Magnetization curves of an Ising model on the Shastry–Sutherland lattice, with J₁, J₂, J₃, J₄ and J₆

The infinite Shastry–Sutherland lattice has sites (1,−2), (−2,−1), (2,1), (−1,2), repeated with periods (6,0) and (0,6), with metric R² = x² + y². Each site has a spin σ = ±1, and H = Σ J σᵢσⱼ, counting each pair once, with couplings labelled by symmetry class.

class | R² | example | pairs per site
1 | 8 | (4,−1) to (2,1) | 1/2
2 | 10 | (2,1) to (−1,2) | 2
3 | 20 | (−2,−1) to (2,1) | 1
4 | 32 | (1,−2) to (5,2) | 1/2
6 | 36 | (−4,1) to (2,1) | 2

Bound the least energy per site E₀ at each magnetization M from 0 to 1, for (J₁, J₂, J₃, J₄, J₆) = (5, 2, −3, 3, 1), (3, 2, 3, 2, −1), (6, −3, 4, 2, 1), (5, 1, 3, 3, 1), (8, 3, 3, 3, 1) and (3, 2, 1, 3, 1).

With spatial averages M = ⟨σ⟩ and C = ⟨σᵢσⱼ⟩, the energy per site is E = (1/2)J₁C₁ + 2J₂C₂ + J₃C₃ + (1/2)J₄C₄ + 2J₆C₆. An inequality that holds in every state of a small cluster can be averaged over all the cluster's symmetry images. That makes it a linear constraint on these moments in any configuration, periodic or not. Below, a, b, c, … are the values on a cluster's sites, in order, and brackets give the classes of their pairs. Coexisting domains of two structures attain the chord between their points (M, E). Kanamori's method proves a chord to be E₀ by writing E minus the chord as a sum of nonnegative terms.

For (5, 2, −3, 3, 1), E = (5/2)C₁ + 4C₂ − 3C₃ + (3/2)C₄ + 2C₆. A search of periodic cells suggests these structures, with moments (M, C₁, C₂, C₃, C₄, C₆):
I: σ = −1 only where 3x − y ≡ 1, 11 mod 12 (8-site cell); (0, −1, 0, 1, −1, −1); E = −9
II: σ = −1 only where x − y ≡ 1, 11 mod 12 (8-site cell); (1/2, 0, 0, 1, 0, 0); E = −3
III: σ = +1 everywhere; (1, 1, 1, 1, 1, 1); E = 7

On the pair a (−4,1), b (2,1) [in class 6], L₁ = ⟨(1−a)(1−b)⟩ = 1 − 2M + C₆ ≥ 0.
On (1,−2), (5,2) [in class 4], L₂ = ⟨(1−a)(1−b)⟩ = 1 − 2M + C₄ ≥ 0.
On (4,−1), (2,1) [in class 1], L₃ = ⟨(1−a)(1−b)⟩ = 1 − 2M + C₁ ≥ 0.
On the rhombus a (1,−2), b (4,−1), c (2,1), d (5,2) [bc in class 1; ab, ac, bd, cd in 2; ad in 4], ⟨(a+b+c+d−1)²⟩ = 5 − 8M + 2C₁ + 8C₂ + 2C₄ ≥ 1, as the sum is odd, so L₄ = 2 − 4M + C₁ + 4C₂ + C₄ ≥ 0.
Chord I–II is exact, as E − (12M − 9) = 2L₁ + (1/2)L₂ + (3/2)L₃ + L₄ + 3(1 − C₃) ≥ 0.
On (2,1), (−1,2) [in class 2], L₅ = ⟨(1−a)(1−b)⟩ = 1 − 2M + C₂ ≥ 0.
Chord II–III is exact, as E − (20M − 13) = 2L₁ + (3/2)L₂ + (5/2)L₃ + 4L₅ + 3(1 − C₃) ≥ 0.

So in a field, with energy E − hM, M = 0 for 0 < h < 12, M = 1/2 for 12 < h < 20 and M = 1 for h > 20. A linear program at fixed M also bounds E₀, starting from the range that the one-site moment leaves each term alone (Fréchet's inequalities). The table gives its bound at the M of I and II as larger clusters are admitted, and the worst gap there, relative to the 9 by which I beats a random arrangement with the same M, which has E = 0.

M | 0 | 1/2 | gap
each term alone (Fréchet) | −13 | −3 | 44%
plus L on ≤ 4 sites | −9 | −3 | 0

For (3, 2, 3, 2, −1), E = (3/2)C₁ + 4C₂ + 3C₃ + C₄ − 2C₆. The candidates are:
IV: σ = −1 only where y ≡ 1 mod 3 (4-site cell); (0, −1, 0, −1, −1, 1); E = −15/2
V: σ = −1 only where x − y ≡ 2 mod 3 (4-site cell); (1/2, 0, 0, 0, 0, 1); E = −2
III: M = 1, E = 15/2

On (−2,−1), (2,1) [in class 3], L₆ = ⟨(1−a)(1−b)⟩ = 1 − 2M + C₃ ≥ 0.
Chord IV–V is exact, as E − (11M − 15/2) = (1/2)L₃ + L₄ + 3L₆ + 2(1 − C₆) ≥ 0.
Chord V–III is exact, as E − (19M − 23/2) = L₂ + (3/2)L₃ + 4L₅ + 3L₆ + 2(1 − C₆) ≥ 0.
So M = 0 for 0 < h < 11, M = 1/2 for 11 < h < 19 and M = 1 for h > 19. At M = 0 the linear program's bound, with Fréchet's inequalities always kept, drops from −15/2 to −23/2 without L₄. No other single L matters there.

For (6, −3, 4, 2, 1), E = 3C₁ − 6C₂ + 4C₃ + C₄ + 2C₆. The candidates are:
IV: M = 0, E = −6
VI: σ = −1 only where y ≡ 1, 2 mod 9 (12-site cell); (1/3, −1/3, 1/3, −1/3, −1/3, 1/3); E = −4
III: M = 1, E = 4

On (1,−2), (2,1), (−1,2) [ab, bc in 2; ac in 3], (a−b+c)² ≥ 1 gives L₇ = 1 − 2C₂ + C₃ ≥ 0.
On (2,1), (−1,2), (1,4) [bc in 1; ab, ac in 2], (b+c−a)² ≥ 1 gives L₈ = 1 + C₁ − 2C₂ ≥ 0.
On a (1,−2), b (−1,2), c (5,2), d (1,4) [bd in 1; ab, cd in 3; ac in 4; ad, bc in 6], ⟨(a+b+c+d−1)²⟩ = 5 − 8M + 2C₁ + 4C₃ + 2C₄ + 4C₆ ≥ 1, so L₉ = 2 − 4M + C₁ + 2C₃ + C₄ + 2C₆ ≥ 0.
Chord IV–VI is exact, as E − (6M − 6) = L₃ + 2L₇ + L₈ + L₉ ≥ 0.
On a (1,−2), b (2,1), c (−1,2), d (1,4) [cd in 1; ab, bc, bd in 2; ac in 3; ad in 6], ⟨(a−b+c+d−1)²⟩ = 5 − 4M + 2C₁ − 6C₂ + 2C₃ + 2C₆ ≥ 1, so L₁₀ = 2 − 2M + C₁ − 3C₂ + C₃ + C₆ ≥ 0.
Chord VI–III is exact, as E − (12M − 8) = L₂ + L₃ + 2L₆ + 2L₁₀ ≥ 0.
So M = 0 for 0 < h < 6, M = 1/3 for 6 < h < 12 and M = 1 for h > 12. At M = 0 the linear program's bound drops from −6 to −7 without L₇, −20/3 without L₈ and −8 without L₉. No other single L matters there.

For (5, 1, 3, 3, 1), E = (5/2)C₁ + 2C₂ + 3C₃ + (3/2)C₄ + 2C₆. The candidates are:
IV: M = 0, E = −5
VII: σ = −1 only where y ≡ 1, 4, 11, 14 mod 18 (12-site cell); (1/3, −1/3, 0, −1/3, −1/3, 1/3); E = −5/3
VIII: σ = −1 only where 3x + y ≡ 5 mod 12 (8-site cell); (1/2, 0, 1/4, 0, 0, 0); E = 1/2
IX: σ = −1 only where 4x + 3y ≡ 1, 17, 20, 28 mod 30 (20-site cell); (3/5, 1/5, 1/5, 1/5, 1/5, 1/5); E = 11/5
III: M = 1, E = 11

Chord IV–VII is exact, as E − (10M − 5) = L₃ + (1/2)L₄ + L₆ + L₉ ≥ 0.
On a (1,−2), b (2,1), c (−1,2), d (5,2), e (1,4) [ce in 1; ab, bc, bd, be in 2; ac, de in 3; ad in 4; ae, cd in 6], ⟨(a+b+c+d+e−2)²⟩ = 9 − 20M + 2C₁ + 8C₂ + 4C₃ + 2C₄ + 4C₆ ≥ 1, so L₁₁ = 4 − 10M + C₁ + 4C₂ + 2C₃ + C₄ + 2C₆ ≥ 0.
Chord VII–VIII is exact, as E − (13M − 6) = (1/2)L₂ + (3/2)L₃ + L₆ + (1/2)L₉ + (1/2)L₁₁ ≥ 0.
Chord VIII–IX is exact, as E − (17M − 8) = L₁ + L₂ + 2L₃ + 2L₆ + (1/2)L₁₁ ≥ 0.
Chord IX–III is exact, as E − (22M − 11) = 2L₁ + (3/2)L₂ + (5/2)L₃ + 2L₅ + 3L₆ ≥ 0.
So M = 0 for 0 < h < 10, M = 1/3 for 10 < h < 13, M = 1/2 for 13 < h < 17, M = 3/5 for 17 < h < 22 and M = 1 for h > 22. At M = 0 the linear program's bound drops from −5 to −6 without L₄ and −7 without L₉. No other single L matters there.

For (8, 3, 3, 3, 1), E = 4C₁ + 6C₂ + 3C₃ + (3/2)C₄ + 2C₆. The candidates are:
IV: M = 0, E = −13/2
X: σ = −1 only where 3x + 2y ≡ 1, 2, 5, 8, 17, 20, 23, 28, 29, 38 mod 42 (28-site cell); (2/7, −3/7, −1/14, −2/7, −1/7, 1/7); E = −41/14
VII: M = 1/3, E = −13/6
XI: σ = −1 only where y ≡ 4, 11 mod 12 (8-site cell); (1/2, 0, 0, 0, 0, 1/2); E = 1
IX: M = 3/5, E = 33/10
III: M = 1, E = 33/2

On the square a (1,−2), b (−2,−1), c (2,1), d (−1,2) [ab, ac, bd, cd in 2; ad, bc in 3], ⟨(a+b+c+d−1)²⟩ = 5 − 8M + 8C₂ + 4C₃ ≥ 1, so L₁₂ = 1 − 2M + 2C₂ + C₃ ≥ 0.
On a (1,−2), b (4,−1), c (2,1), d (−1,2), e (5,2), f (1,4), add these lines, whose means follow the arrows:
  −(a + b + c + d + e + f) → −6M
  2df + bc → 3C₁
  ab + ac + be + cd + ce + cf → 6C₂
  ad + ef → 2C₃
  ae → C₄
  af + de → 2C₆
Over 2⁶ states the least sum is −4, so L₁₃ = 4 − 6M + 3C₁ + 6C₂ + 2C₃ + C₄ + 2C₆ ≥ 0.
Chord IV–X is not proved: E − ((25/2)M − 72/11) = (41/22)L₃ + (1/2)L₄ + (29/44)L₉ + (1/44)L₁₁ + L₁₂ + (7/22)L₁₃ ≥ 0 falls 1/22 short, at moments (3/11, −5/11, −1/11, −3/11, −1/11, 1/11) for which no structure was found.
Chord X–VII is exact, as E − (16M − 15/2) = (5/2)L₃ + (1/2)L₄ + (1/2)L₉ + (1/2)L₁₁ + L₁₂ ≥ 0.
Chord VII–XI is exact, as E − (19M − 17/2) = (5/2)L₃ + (1/2)L₄ + L₆ + L₁₁ ≥ 0.
Chord XI–IX is exact, as E − (23M − 21/2) = (1/2)L₂ + 3L₃ + 2L₅ + L₆ + L₁₁ ≥ 0.
Chord IX–III is exact, as E − (33M − 33/2) = 2L₁ + (3/2)L₂ + 4L₃ + 6L₅ + 3L₆ ≥ 0.
So M = 1/3 for 16 < h < 19, M = 1/2 for 19 < h < 23, M = 3/5 for 23 < h < 33 and M = 1 for h > 33. This leaves out the structures next to an unproved chord. At M = 0 the linear program's bound drops from −13/2 to −15/2 without L₁₃. No other single L matters there.

For (3, 2, 1, 3, 1), E = (3/2)C₁ + 4C₂ + C₃ + (3/2)C₄ + 2C₆. The candidates are:
I: M = 0, E = −4
XII: σ = −1 only at (−2,−1), (2,1), (5,2), with periods (6,6), (6,−6) (8-site cell); (1/4, −1/2, 0, 1/2, −1/2, −1/2); E = −2
XIII: σ = −1 only at (−1,−4), (7,−2), (2,1), (4,5), with periods (12,0), (0,12) (16-site cell); (1/2, 0, 0, 1/2, 0, 0); E = 1/2
IX: M = 3/5, E = 2
III: M = 1, E = 10

Chord I–XII is exact, as E − (8M − 4) = L₁ + L₄ + (1/2)L₉ ≥ 0.
On a (2,−5), b (−1,−4), c (−5,−2), d (1,−2), e (−2,−1), f (4,−1), g (−4,1), k (2,1), l (−1,2), m (5,2), o (1,4), p (−2,5), add:
  −6(a + b + c + f + g + m + o + p) − 14(d + e + k + l) → −104M
  3(bd + eg + fk + lo) → 12C₁
  4(de + dk + el + kl) + 3(ad + be + ce + df + gl + km + ko + lp) + ab + cg + fm + op → 44C₂
  4(dl + ek) + 2(af + bc + gp + mo) → 16C₃
  3(ae + cl + dm + kp) → 12C₄
  3(ak + bl + cd + do + ef + ep + gk + lm) → 24C₆
Over 2¹² states the least sum is −44, so L₁₄ = 11 − 26M + 3C₁ + 11C₂ + 4C₃ + 3C₄ + 6C₆ ≥ 0.
On a (2,−5), b (8,−5), c (−1,−4), d (5,−4), e (1,−2), f (7,−2), g (−2,−1), k (4,−1), l (2,1), m (8,1), o (−1,2), p (5,2), r (1,4), s (7,4), t (−2,5), u (4,5), add:
  −3(b + c + s + t) − 5(a + d + f + g + m + o + r + u) − 8(e + k + l + p) → −84M
  3kl + 2(df + or) + ce + ps → 9C₁
  2(ek + el + kp + lp) + ac + ad + ae + bd + bf + cg + dk + eg + fk + fm + go + lo + lr + mp + ms + ot + pu + rt + ru + su → 28C₂
  ak + de + eo + fp + gl + km + lu + pr → 8C₃
  3ep + 2(ag + mu) + bk + lt → 9C₄
  2(al + dp + ef + er + gk + ku + lm + op) + ab + bm + cd + co + fs + gt + rs + tu → 24C₆
Over 2¹⁶ states the least sum is −38, so L₁₅ = 38 − 84M + 9C₁ + 28C₂ + 8C₃ + 9C₄ + 24C₆ ≥ 0.
Chord XII–XIII is not proved: E − (10M − 73/16) = (5/16)L₂ + (5/16)L₃ + (21/64)L₄ + (1/16)L₉ + (1/8)L₁₄ + (3/64)L₁₅ ≥ 0 falls 1/16 short, at moments (5/16, −3/8, 0, 5/16, −3/8, −5/16) for which no structure was found.
Chord XIII–IX is exact, as E − (15M − 7) = L₁ + L₂ + L₃ + 2L₅ + (1/2)L₁₁ ≥ 0.
Chord IX–III is exact, as E − (20M − 10) = 2L₁ + (3/2)L₂ + (3/2)L₃ + 4L₅ + L₆ ≥ 0.
So M = 0 for 0 < h < 8, M = 3/5 for 15 < h < 20 and M = 1 for h > 20. This leaves out the structures next to an unproved chord. At M = 0 the linear program's bound drops from −4 to −114/25 without L₄ and −17/4 without L₉. No other single L matters there.

The searches whose results were kept took 1 s.